Ground-state bootstrap of a ring of quartic oscillators

On the whole of ℝ⁴, with ħ = 1, H = 0.5p_x² + 0.5p_y² + p_z² + 0.5p_w² + V and
  V = (x² + y² + z² + w²) + 0.25(x⁴ + y⁴ + z⁴ + w⁴) + 3(x²w² + x²y² + y²z² + z²w²).
Bound the ground energy E₀ on both sides.

Bounds, including derived ones, are rounded outwards (lower ones down, upper ones up). Widths and growth factors come from the printed numbers, and keep two significant digits.

Expanded, V = 0.25x⁴ + 3x²y² + 3x²w² + 0.25y⁴ + 3y²z² + 0.25z⁴ + 3z²w² + 0.25w⁴ + x² + y² + z² + w². The ground state is invariant under w → −w, z → −z, y → −y, x → −x and (y, w) → (w, y). The partial derivatives of V are
  V_x = x³ + 6xy² + 6xw² + 2x
  V_y = 6x²y + y³ + 6yz² + 2y
  V_z = 6y²z + z³ + 6zw² + 2z
  V_w = 6x²w + 6z²w + w³ + 2w
Stationarity, ⟨[H, O]⟩ = 0, gives
  O = xp_x: ⟨p_x²⟩ = ⟨x⁴⟩ + 6⟨x²y²⟩ + 6⟨x²w²⟩ + 2⟨x²⟩
  O = yp_y: ⟨p_y²⟩ = 6⟨x²y²⟩ + ⟨y⁴⟩ + 6⟨y²z²⟩ + 2⟨y²⟩
  O = zp_z: ⟨p_z²⟩ = 3⟨y²z²⟩ + 0.5⟨z⁴⟩ + 3⟨z²w²⟩ + ⟨z²⟩
So E₀ = ⟨ε⟩, with ε = 0.75x⁴ + 9x²y² + 9x²w² + 0.75y⁴ + 9y²z² + 0.75z⁴ + 9z²w² + 0.75w⁴ + 2x² + 2y² + 2z² + 2w².

Every state has ⟨O†O⟩ ≥ 0, and the ground state also has ⟨O†[H, O]⟩ ≥ 0, as O cannot lower its energy. For O = ∂_x + W, with a polynomial W, these are ⟨P⟩ ≥ 0 and ⟨N⟩ ≥ 0, where
  P = xV_x + W² − W_x, N = ½V_xx − 2WV_x + 0.5W_x² + 0.5W_y² + W_z² + 0.5W_w², and likewise in the other variables, with their own ⟨p²⟩ from above as the first term of P.

From below:
  O = ∂_x + 1.6x: P₁ = x⁴ + 6x²y² + 6x²w² + 4.56x² − 1.6
  O = ∂_y + 1.6y: P₂ = 6x²y² + y⁴ + 6y²z² + 4.56y² − 1.6
  O = ∂_z + 1.2z: P₃ = 3y²z² + 0.5z⁴ + 3z²w² + 2.44z² − 1.2
  O = ∂_w + 1.6w: P₄ = 6x²w² + 6z²w² + w⁴ + 4.56w² − 1.6
  ε − 0.5P₁ − 0.5P₂ − P₃ − 0.5P₄ = 0.25x⁴ + 3x²y² + 3x²w² + 0.25y⁴ + 3y²z² + 0.25z⁴ + 3z²w² + 0.25w⁴ − 0.28x² − 0.28y² − 0.44z² − 0.28w² + 3.6
This equals 3.3 + 2.9x²y² + 2.8y²z² + 2.9x²w² + 2.8z²w² + vᵀGv, where the positive pivots of G's Gaussian elimination show that it is a sum of squares:
  v = (w², z², y², x², 1), G = [0.25, 0.1, 0, 0.05, −0.14; 0.1, 0.25, 0.1, 0, −0.22; 0, 0.1, 0.25, 0.05, −0.14; 0.05, 0, 0.05, 0.25, −0.14; −0.14, −0.22, −0.14, −0.14, 0.3], pivots ≈ 0.25, 0.21, 0.20, 0.22, 0.020
Hence E₀ ≥ 3.3.

From above:
  O = ∂_x + 3.1x: N₅ = −6.2x⁴ − 37.2x²y² − 37.2x²w² − 10.9x² + 3y² + 3w² + 5.805
  O = ∂_y + 3.3y: N₆ = −39.6x²y² − 6.6y⁴ − 39.6y²z² + 3x² − 11.7y² + 3z² + 6.445
  O = ∂_z + 2.3z: N₇ = −27.6y²z² − 4.6z⁴ − 27.6z²w² + 3y² − 7.7z² + 3w² + 6.29
  O = ∂_w + 3.3w: N₈ = −39.6x²w² − 39.6z²w² − 6.6w⁴ + 3x² + 3z² − 11.7w² + 6.445
  −ε − 0.2N₅ − 0.2N₆ − 0.3N₇ − 0.2N₈ = 0.49x⁴ + 6.36x²y² + 6.36x²w² + 0.57y⁴ + 7.2y²z² + 0.63z⁴ + 7.2z²w² + 0.57w⁴ − 1.02x² − 1.16y² − 0.89z² − 1.16w² − 5.626
This equals −6.9 + 5.9x²y² + 6.8y²z² + 5.9x²w² + 6.8z²w² + vᵀGv:
  v = (w², z², y², x², 1), G = [0.57, 0.2, 0, 0.23, −0.58; 0.2, 0.63, 0.2, 0, −0.445; 0, 0.2, 0.57, 0.23, −0.58; 0.23, 0, 0.23, 0.49, −0.51; −0.58, −0.445, −0.58, −0.51, 1.274], pivots ≈ 0.57, 0.56, 0.50, 0.25, 0.079
Hence E₀ ≤ 6.9.

Give weight 1 to x, y, z and w and weight 2 to each momentum. Both conditions, for all O up to a total weight, and stationarity, for products of two such O, form a semidefinite program in the moments. Its least and greatest ⟨H⟩ bound E₀, and its duals are checked exactly. The width between the bounds is relative to the zero-point energy, E₀ − min V ≈ 4.32.

constraints | free moments | lower | upper | width | seconds
⟨V⟩ with position moments only | 10 | 0 | none | — | 0.05
weight 2, without ⟨O†[H, O]⟩ ≥ 0 | 10 | 3.38 | none | — | 0.1
weight 2 (19 operators) | 10 | 3.38 | 6.51 | 0.72 | 0.1
weight 3 (55 operators) | 27 | 4.3160 | 4.382 | 0.015 | 0.5
weight 4 (140 operators) | 60 | 4.320581 | 4.32117 | 1.4×10⁻⁴ | 2
weight 5 (316 operators) | 127 | 4.32061779 | 4.32061873 | 2.2×10⁻⁷ | 8

Trial states give E₀ ≤ 4.356 (Hartree product) and E₀ ≤ 4.32061792 (15 oscillator states a variable). The bootstrap's upper bound passes the first at weight 4.

With constraints left out at weight 4, each bound's distance from the opposite end of the best interval, [4.32061779, 4.32061792], grows by the factor in brackets:

restriction | lower | upper
momenta appear in no product | 4.307 (×370) | 5.40 (×2000)
⟨O†O⟩ only without momenta | 4.01 (×8400) | 4.420 (×180)
⟨O†[H, O]⟩ ≥ 0 only to weight 3, stationarity kept | 4.3160 (×130) | 4.382 (×110)
⟨O†O⟩ only to weight 3 | 4.3165 (×110) | 4.334 (×24)
no O of weight 4 acts on y or w | 4.3189 (×47) | 4.360 (×71)

The same constraints bound other means. The further columns are uncertified.

mean of | certified at weight 4 | a loose optimum at weight 2, without ⟨O†[H, O]⟩ ≥ 0 | Hartree product state
x² | [0.22483, 0.22506] | 0.3120 | 0.22
y² | [0.21358, 0.21379] | 0.31 | 0.21
z² | [0.31128, 0.31162] | 0.42 | 0.30
x²y² | [0.04353, 0.04363] | 0 within 10⁻⁴ | 0.046
z²w² | [0.05968, 0.05982] | 0 within 10⁻⁴ | 0.063
y²w² | [0.04631, 0.04654] | 0.21 | 0.043
x⁴ | [0.15047, 0.15079] | 0.1772 | 0.14
p_x² | [1.12324, 1.12373] | 0.80 | 1.13

The loose optimum has ⟨x⁴⟩/⟨x²⟩² = 1.82, while the true ratio is in [2.970, 2.984]. O = x − 0.01x³ − 0.1xy² + 0.01xz² − 0.1xw² has zero mean, ⟨O[H, O]⟩ ≤ 0.4575 and ⟨O²⟩ ≥ 0.2065, so E₁ − E₀ ≤ 2.216 (diagonalization gives 2.212). The variance of z is at least 0.311, so the dipole sum rule makes its polarizability at least 2 × 0.311² ≥ 0.193.